A one-dimensional cluster ABCD with contact forces

The real line holds one particle A of mass 1, one particle B of mass 1, one particle C of mass 1 and one particle D of mass 5. H = Σpᵢ²/2mᵢ + Σgᵢⱼδ(xᵢ − xⱼ) over six pairs (ħ = 1), where g(AB) = −4, g(AC) = −2, g(AD) = −3, g(BC) = −1, g(BD) = 2 and g(CD) = −1. Is ABCD stable, and where is the bottom E of its spectrum?

Decimal bounds, including those on the margin of stability, are rounded outwards (lower ones down, upper ones up). Percentages come from the printed bounds.

A pair of reduced mass μ has the cusp exp(−κ|x|), with κ = −μg: κ(AB) = 4 × 1/2 = 2, κ(AC) = 2 × 1/2 = 1, κ(AD) = 3 × 5/6 = 5/2, κ(BC) = 1 × 1/2 = 1/2, κ(BD) = −2 × 5/6 = −5/3 and κ(CD) = 1 × 5/6 = 5/6. So AB is bound at −½ × 2 × 4 = −4, AC is bound at −½ × 1 × 2 = −1, AD is bound at −½ × 5/2 × 3 = −15/4, BC is bound at −½ × 1/2 × 1 = −1/4 and CD is bound at −½ × 5/6 × 1 = −5/12.

Hall–Post: the internal kinetic energy is the sum of the pairs' relative ones with weights (mᵢ + mⱼ)/8, and each weight divides that pair's energy. Dropping the BD repulsion leaves E ≥ −4/(1/4) − 1/(1/4) − (15/4)/(3/4) − (1/4)/(1/4) − (5/12)/(3/4) = −239/9 ≥ −26.5556.

Barta: E is at least the least Hψ/ψ of any positive ψ. The product ψ of the six cusps cancels every δ, and decays in each gap at the rate a = Σκ of the pairs spanning it. With vᵢ = −∂ᵢ ln ψ/mᵢ, the twelve orderings up to reflection have
ordering | a | v | Hψ/ψ = −Σ½mv² | probability
ABCD | 11/2, 7/3, 5/3 | −11/2, 19/6, 2/3, 1/3 | −743/36 | 0.0338
ABDC | 11/2, 7/3, 7/3 | −11/2, 19/6, 0, 7/3 | −823/36 | 0.0241
ACBD | 11/2, 35/6, 5/3 | −11/2, −1/3, 25/6, 1/3 | −869/36 | 0.0135
ACDB | 11/2, 35/6, 5/6 | −11/2, −1/3, 1, 5/6 | −649/36 | 0.0270
ADBC | 11/2, 13/6, 7/3 | −11/2, 2/3, −1/6, 7/3 | −683/36 | 0.0260
ADCB | 11/2, 13/6, 5/6 | −11/2, 2/3, 4/3, 5/6 | −629/36 | 0.0727
BACD | 5/6, 7/3, 5/3 | −5/6, −3/2, 2/3, 1/3 | −71/36 | 0.2228
BADC | 5/6, 7/3, 7/3 | −5/6, −3/2, 0, 7/3 | −151/36 | 0.1591
BCAD | 5/6, 13/6, 5/3 | −5/6, −4/3, 1/2, 1/3 | −59/36 | 0.2399
BDAC | 5/6, 35/6, 7/3 | −5/6, −1, 7/2, 7/3 | −421/36 | 0.0636
CABD | 7/3, 35/6, 5/3 | −7/3, −7/2, 25/6, 1/3 | −641/36 | 0.0318
CBAD | 7/3, 13/6, 5/3 | −7/3, 1/6, 1/2, 1/3 | −113/36 | 0.0857
The least value, in ACBD, proves E ≥ −869/36 ≥ −24.1389. The probabilities go as 1/Πa, and averaging with their unrounded values gives E ≤ −27917/4044 ≤ −6.9033.

The v need not be a gradient. Squaring ∂ᵢ + mᵢvᵢ proves E ≥ −max Σ½mv² whenever the separation speeds of two neighbours, before and after their exchange, add up to at least −2g: 8 for AB, 4 for AC, 6 for AD, 2 for BC, −4 for BD and 2 for CD. The optimum rounds to this, with v reversed and negated in mirror images.
ordering | v | Σ½mv²
ABCD | −4.34, 1.16, 0.33, 0.57 | 10.9573
ABDC | −3.47, 2.67, −0.16, 1.6 | 10.9289
ACBD | −3.46, 0.31, 3.14, 0 | 10.96365
ACDB | −4.27, −0.03, 0.86, 0 | 10.9659
ADBC | −4.18, 0.66, −0.51, 1.4 | 10.93525
ADCB | −4.18, 0.27, 1.38, 1.47 | 10.9511
BACD | −3.9, −1.4, 1.02, 0.86 | 10.9542
BADC | −3.4, −1.54, 0.46, 2.62 | 10.927
BCAD | −3.34, −1.99, −0.41, 1.14 | 10.8909
BDAC | −0.55, −1.03, 2.97, 2.73 | 10.9404
CABD | −2.19, −1.96, 3.63, 0.11 | 10.93755
CBAD | −3.1, −2.45, −0.04, 1.12 | 10.94305
In BADC, for instance, BA has 1.86 + 6.14 = 8 with ABDC, AD has 2 + 4 = 6 with BDAC and DC has 2.16 − 0.16 = 2 with BACD. Hence E ≥ −10.9659.

For an upper bound, let the rate in a gap depend freely on the two groups that it separates: a = 4.6 for A–BCD, 2.1 for B–ACD, 2.5 for C–ABD, 3.2 for D–ABC, 3.5 for AB–CD, 5.6 for AC–BD and 3.4 for AD–BC.
ordering | probability | v | Σ½mv² | contacts Σga
ABCD | 0.0532 | −4.6, 1.1, 0.3, 0.64 | 12.25 | −18.4 − 3.5 − 3.2 = −25.1
ABDC | 0.0681 | −4.6, 1.1, 0.2, 2.5 | 14.41 | −18.4 + 7 − 2.5 = −13.9
ACBD | 0.0333 | −4.6, −1, 2.4, 0.64 | 14.98 | −9.2 − 5.6 + 6.4 = −8.4
ACDB | 0.0507 | −4.6, −1, 0.7, 2.1 | 14.51 | −9.2 − 5.6 + 4.2 = −10.6
ADBC | 0.0701 | −4.6, 0.24, 0.9, 2.5 | 14.25 | −13.8 + 6.8 − 2.5 = −9.5
ADCB | 0.0835 | −4.6, 0.24, 1.3, 2.1 | 13.77 | −13.8 − 3.4 − 2.1 = −19.3
BACD | 0.1166 | −2.1, −1.4, 0.3, 0.64 | 4.254 | −8.4 − 7 − 3.2 = −18.6
BADC | 0.1492 | −2.1, −1.4, 0.2, 2.5 | 6.410 | −8.4 − 10.5 − 2.5 = −21.4
BCAD | 0.1200 | −2.1, −1.3, 0.2, 0.64 | 4.094 | −2.1 − 6.8 − 9.6 = −18.5
BDAC | 0.0933 | −2.1, −0.7, 3.1, 2.5 | 11.36 | 4.2 − 16.8 − 5 = −17.6
CABD | 0.0612 | −2.5, −3.1, 2.4, 0.64 | 11.83 | −5 − 22.4 + 6.4 = −21
CBAD | 0.1008 | −2.5, −0.9, 0.2, 0.64 | 4.574 | −2.5 − 13.6 − 9.6 = −25.7
The unrounded entries give E ≤ −9.2705, and sums of 3, 8 and 24 such functions give −9.4158, −9.6407 and −9.7164 (1.2 s).

Against E ≤ −9.7164, relative gaps are 173% for Hall–Post, 148% for Barta and 13% for the unrounded v, whose bound is −10.9397 (30 ms). Dropping the BD repulsion lowers that to −12.740. Uncertified, the optimum's multipliers (and the trial state) give probability 0.111 (0.145) to BADC, 0.096 (0.103) to BDAC and 0.068 (0.099) to BCAD, the trial state's three likeliest orderings, while ⟨δ⟩ is 2.10 (1.90) for AB, 1.68 (1.61) for AC, 2.70 (2.54) for AD, 1.12 (1.21) for BC, 0.28 (0.94) for BD and 1.46 (1.61) for CD.

The same bound on the fragments gives thresholds of at least −7.6755 for C + ABD, at least −6.3970 for B + ACD, at least −6.1840 for D + ABC, −53/12 for AB + CD, −4 for AD + BC, −1 for AC + BD and at least −0.6575 for A + BCD. So ABCD is stable, by at least 2.0409, or about 21% of |E|.